C₂¹¹⁺ at a bond length of 0.8, lowest δg state: a two-sided bound from Temple's inequality, and the terms that raise the lower bound

An electron moves around two fixed nuclei on the z axis: A, of charge 6, at z = −0.4, and B, of charge 6, at z = 0.4. Its distances are a from A and b from B. E is the lowest level with angular momentum 2 about the z axis. In atomic units, without the constant Coulomb energy between A and B,
  H = −∇²/2 + V, with V = −6/a − 6/b.
The task is to bound E from both sides, without a basis set. Proved bounds are rounded outwards at each step, starting from unrounded values. The window and the final percentages come from the printed energies, and a number after “at most” is rounded up.

The configurations are |a − b| ≤ 0.8 ≤ a + b. Let c = (a² + b² − 0.64)/(2ab), the cosine of the angle between the directions to A and B. The lowest state is unique and has no nodes beyond those that its symmetry forces, so it is χ times a function of a and b that is symmetric in a and b, where χ = (x + iy)². As ∇²χ = 0, ∇²(χf) = χΔf, where Δf = ∇²f + 2∇χ·∇f/χ. Then
  |∇a|² = 1, |∇b|² = 1, ∇a·∇b = c, Δa = 6/a, Δb = 6/b.

Let E₁ be the next level among states of this form, or the start of their continuum if there is none. On these states (H − E)(H − E₁) ≥ 0, as no level lies between. For a trial state with mean ⟨H⟩ < E₁ and variance σ² = ⟨H²⟩ − ⟨H⟩², that gives
  ⟨H⟩ − σ²/(E₁ − ⟨H⟩) ≤ E ≤ ⟨H⟩ (Temple's inequality).
E₁ may be replaced by a proved lower bound that is still above ⟨H⟩, but not by a variational estimate, which is too high. So first bound E₁ from below.

In every state of this symmetry ⟨1/a⟩ = ⟨1/b⟩, so both nuclei may be put at A. Dropping the condition on parity can then only lower each level. The result is hydrogen-like, with levels −72/n², and among all states with this angular momentum about the axis there is one with n = 3 below those with n = 4. This proves E₁ ≥ −4.5.

So use E₁ ≥ −4.5. Now take ψ = χP exp(−S). For any function g,
  H(χg exp(−S)) = χ(Wg + ∇S·∇g − Δg/2) exp(−S), with W = V + ΔS/2 − |∇S|²/2.
The variance is the mean square of Hψ/ψ − ⟨H⟩, the deviation of the local energy. Each round shows how much of it lies in a few regions, but chooses its term by scanning a fixed list of 10 terms for P and 2 for S. A constant in a denominator is tried at two values, and the better is used. Terms are ranked by the lower bound that they give. The best term, one of the next four, the one with the lowest ⟨H⟩ and a few drawn at random are shortlisted and optimized more thoroughly, and the best of them is kept. A large variational calculation, which is no part of the proof, is done first to set the regions and the constants, to measure gains and to judge when to stop.
The tables below are only computed. Those of the shortlists use unrounded values, and leave out near-ties with the best. For each state that is kept, P is optimized again after S is rounded, and ⟨H⟩ and σ² are enclosed by quadrature with rigorous error bounds.

Start with S = 1.7(a + b) and P = 1. The local energy is
  W = −2.89 − 0.9(1/a + 1/b) − 2.89c,
so its mean and variance follow from those of its terms, which are shown rounded:
  term | mean | covariances with the terms so far
  1/a + 1/b | 1.948934 | 0.4428
  c | 0.719648 | −0.1207, 0.04018
Then ⟨H⟩ ≈ −6.72382 and σ² ≤ 0.0664. Temple's correction is at most 0.0664/2.22 ≤ 0.0300, which proves −6.7539 ≤ E ≤ −6.7238.

Round 1. The variance in a few regions, which may overlap, is:
  region | probability | share of σ² | mean deviation there
  min(a, b) < 0.6 | 10% | 61% | −0.18
  min(a, b) > 1.5 | 12% | 9% | 0.21
  c < 0.4 | 7% | 23% | 0.22
With S = α(a + b), some shortlisted terms for P have these values of ∇S·∇g − Δg/2:
  g = (a + b)²: −14 − 6a/b − 6b/a − 2c + 4αa + 4αb + 4αac + 4αbc
  g = 1/(a + b): 3/(a(a + b)²) + 3/(b(a + b)²) − 2α(1 + c)/(a + b)² − 2(1 + c)/(a + b)³
  g = a(a − b)² + b(b − a)²: 3a²/b − 5a + 3b²/a − 5b + 2ac + 2bc + 2αa² − 4αab + 2αb² + 2αa²c − 4αabc + 2αb²c
With all the parameters optimized again for each shortlisted term:
  term | its coefficient | ⟨H⟩ | σ² | lower bound
  (a + b)² in P | −0.012 | −6.726190 | 0.0586 | −6.7525
  (a − b)² in S | −0.24 | −6.727656 | 0.0148 | −6.73428
  1/(a + b) in P | −0.085 | −6.725729 | 0.0583 | −6.7519
  a(a − b)² + b(b − a)² in P | 0.17 | −6.726719 | 0.0250 | −6.73795
Keep (a − b)² in S. Rounded, S = 1.69(a + b) − 0.24(a − b)² and P = 1.
Then ⟨H⟩ ≈ −6.727264 and σ² ≤ 0.0157. Temple's correction is at most 0.0157/2.22 ≤ 0.00708, which proves −6.73435 ≤ E ≤ −6.72726.

Round 2. The variance in a few regions, which may overlap, is:
  region | probability | share of σ² | mean deviation there
  min(a, b) < 0.6 | 10% | 15% | −0.04
  min(a, b) > 1.5 | 12% | 45% | 0.23
  c < 0.4 | 7% | 10% | 0.01
With S = α(a + b) + β(a − b)², some shortlisted terms for P have these values of ∇S·∇g − Δg/2:
  g = a² + b²: −14 + 2αa(1 + c) + 2αb(1 + c) + 4βa(1 − c)(a − b) + 4βb(a − b)(c − 1)
  g = (a + b)²: −14 − 6a/b − 6b/a − 2c + 4αa + 4αb + 4αac + 4αbc
  g = 1/(a + b): 3/(a(a + b)²) + 3/(b(a + b)²) − 2α(1 + c)/(a + b)² − 2(1 + c)/(a + b)³
  g = a + b: −3/a − 3/b + 2α + 2αc
  g = (a + b)³: −9(a + b)²/a − 9(a + b)²/b − 6(1 + c)(a + b) + 6α(1 + c)(a + b)²
With all the parameters optimized again for each shortlisted term:
  term | its coefficient | ⟨H⟩ | σ² | lower bound
  a² + b² in P | −0.032 | −6.7311277 | 0.00310 | −6.732518
  1/(2 + a)³ + 1/(2 + b)³ in P | −1.3 | −6.7314771 | 5.59×10⁻⁴ | −6.731728
  (a + b)² in P | −0.016 | −6.7311293 | 0.00310 | −6.732518
  1/(a + b) in P | −0.10 | −6.7311352 | 0.00163 | −6.731866
  a + b in P | 0.42 | −6.7314546 | 4.54×10⁻⁴ | −6.731658
  (a + b)³ in P | −0.0022 | −6.7309677 | 0.00500 | −6.73321
Keep a + b in P, although 1/(2 + a)³ + 1/(2 + b)³ in P gives a lower ⟨H⟩. Rounded, S = 1.95(a + b) − 0.244(a − b)² and P = 1 + 0.414(a + b).
Then ⟨H⟩ ≈ −6.7314715 and σ² ≤ 4.18×10⁻⁴. Temple's correction is at most 4.18×10⁻⁴/2.23 ≤ 1.88×10⁻⁴, which proves −6.731660 ≤ E ≤ −6.731471.
In one more round, the computed lower bound comes within the search's tolerance of the large calculation's E, and the search stops without proving it.

The window is 1.9×10⁻⁴ wide, at most 2.9×10⁻⁵ of the binding energy below the continuum for this symmetry at 0. The large variational calculation gives E ≈ −6.731565 and E₁ ≤ −3.93 (computed). So 50% of the window lies below E, and a better bound on E₁ could cut Temple's correction by at most 21%.